Lower bounds from spin-reflection positivity for a 16-site piece of the square lattice in the attractive Hubbard model

The sites, with one orbital each, lie on a square grid:

 1   2   3   4   5
     6   7   8   9  10
            11  12  13  14
                    15  16

The 21 nearest-neighbour bonds are 1–2–3–4–5, 6–7–8–9–10, 11–12–13–14, 15–16, 2–6, 3–7, 4–8, 5–9, 8–11, 9–12, 10–13, 13–15 and 14–16. The Hamiltonian is H = −Σ tᵢⱼhᵢⱼ + U Σ nᵢ↑nᵢ↓, where hᵢⱼ = Σσ (c†ᵢσ cⱼσ + h.c.) hops along a bond. The hopping tᵢⱼ is −0.2 on the diagonals 1–6, 2–7, 3–6, 3–8, 4–7, 4–9, 5–8, 5–10, 7–11, 8–12, 9–11, 9–13, 10–12, 10–14, 12–15, 13–16 and 14–15, and 1 on the other bonds, with U = −3.

E(N) is the lowest energy of this finite lattice model with N electrons. We certify E(4) and its even neighbours.

Bounds are rounded outwards (lower ones down, upper ones up), unless marked ≈. Differences and percentages come from the printed numbers, and errors marked < are rounded up.

Every multiplet of 4 electrons has a state with two of each spin. Its amplitudes form a 120×120 matrix W, indexed by the up and down occupations a and b. H acts as L(W) = TW + WT + D∘W, where T is the one-body operator for two spinless fermions, ∘ multiplies entries and D(a, b) = −3a·b. So D is minus a Gram matrix.

Replacing a Hermitian W by |W| can't raise that term and changes no other, so some lowest state has W₀ ⪰ 0 (Lieb). If W ≻ 0 and L(W) ⪰ eW, then E(4) tr(W₀W) = tr(W₀L(W)) ≥ e tr(W₀W). This matrix form of Barta's bound needs only 120×120 factorizations for 14,400 amplitudes. The one-electron levels are −2.496, −2.133, −1.764, −1.223, −1.112, −0.917, −0.563, −0.399, −0.137, 0.092, 0.383, 0.993, 1.160, 2.027, 2.683 and 3.407. W = 1 has L(W) = 2T − 6, so the lowest two give e ≈ 2×(−4.629) − 6 = −15.258. The best determinant found gives −10.53564 and a converged Lanczos vector −11.15882. Errors below are measured from the latter, as shares of the correlation energy between the two, 0.62318.

The matrix exp(−βT) is a number-projected BCS state, and multiplying its entries by exp(−gD), a Gutzwiller factor, keeps it positive. With tr W² = 1 and δ = 10⁻⁷ added to the diagonal, the largest e and the Rayleigh quotient bracket E(4) (a dash is below −100):

β | g = 0 | g = 0.05 | g = 0.1 | g = 0.2 | g = 0.3
0.3 | [−12.7, −9.5] | [−12.9, −9.3] | [−13.1, −9.0] | [−13.5, −8.4] | [−13.9, −7.9]
0.5 | [−27, −10.28] | [−12.14, −10.18] | [−12.4, −9.9] | [−12.8, −9.4] | [−13.2, −8.7]
0.7 | [−83, −10.52] | [−18.2, −10.55] | [−11.88, −10.47] | [−12.3, −10.0] | [−12.8, −9.3]
1.5 | [–, −10.55] | [−33, −10.79] | [−16.7, −10.93] | [−11.98, −10.89] | [−11.90, −10.45]
3 | [–, −10.37] | [−41, −10.62] | [−24, −10.81] | [−16.6, −10.96] | [−14.6, −10.73]
10 | [–, −10.24] | [−66, −10.46] | [−50, −10.65] | [−41, −10.82] | [−37, −10.68]

The best lower bound here, at β = 0.7 and g = 0.1, errs by 116%, and the best upper bound, at β = 3 and g = 0.2, by 32%. The latter state's own lower bound is worse than that of W = 1. Lanczos vectors grown from W = 1 needn't be positive, so δ is tuned for their lower bounds.

steps | least eigenvalue of W | δ | E(4) ≥ | error | E(4) ≤ | error
4 | −0.03 | 0.1 | −12.56 | 225% | −10.363 | 128%
8 | −0.01 | 0.1 | −12.11 | 153% | −11.072 | 14%
12 | −9×10⁻⁴ | 0.01 | −12.20 | 167% | −11.148 | 1.7%
16 | −6×10⁻⁴ | 0.003 | −11.57 | 66% | −11.1568 | 0.32%
24 | −2×10⁻⁵ | 0.001 | −11.38 | 35% | −11.15869 | 0.021%
32 | 5×10⁻⁵ | 10⁻⁴ | −11.183 | 3.9% | −11.15882 | <0.002%

After 87 Lanczos steps, W's eigenvalues begin 0.826, 0.323, 0.205, 0.183 and 0.155. With δ = 10⁻⁷ it proves −11.15884 ≤ E(4) ≤ −11.15882, in 0.07 s. Other sectors go the same way.

N | size of W | free electrons | E(N) ≥ | E(N) ≤ | E(N) − E(N − 2)
2 | 16 | −4.992 | −5.7790 | −5.7789 | –
4 | 120 | −9.258 | −11.1589 | −11.1588 | [−5.3800, −5.3798]
6 | 560 | −12.786 | −16.1835 | −16.1834 | [−5.0247, −5.0245]

So at N = 4 the next pair costs 0.3551 to 0.3555 more than the last, against 0.738 for free electrons.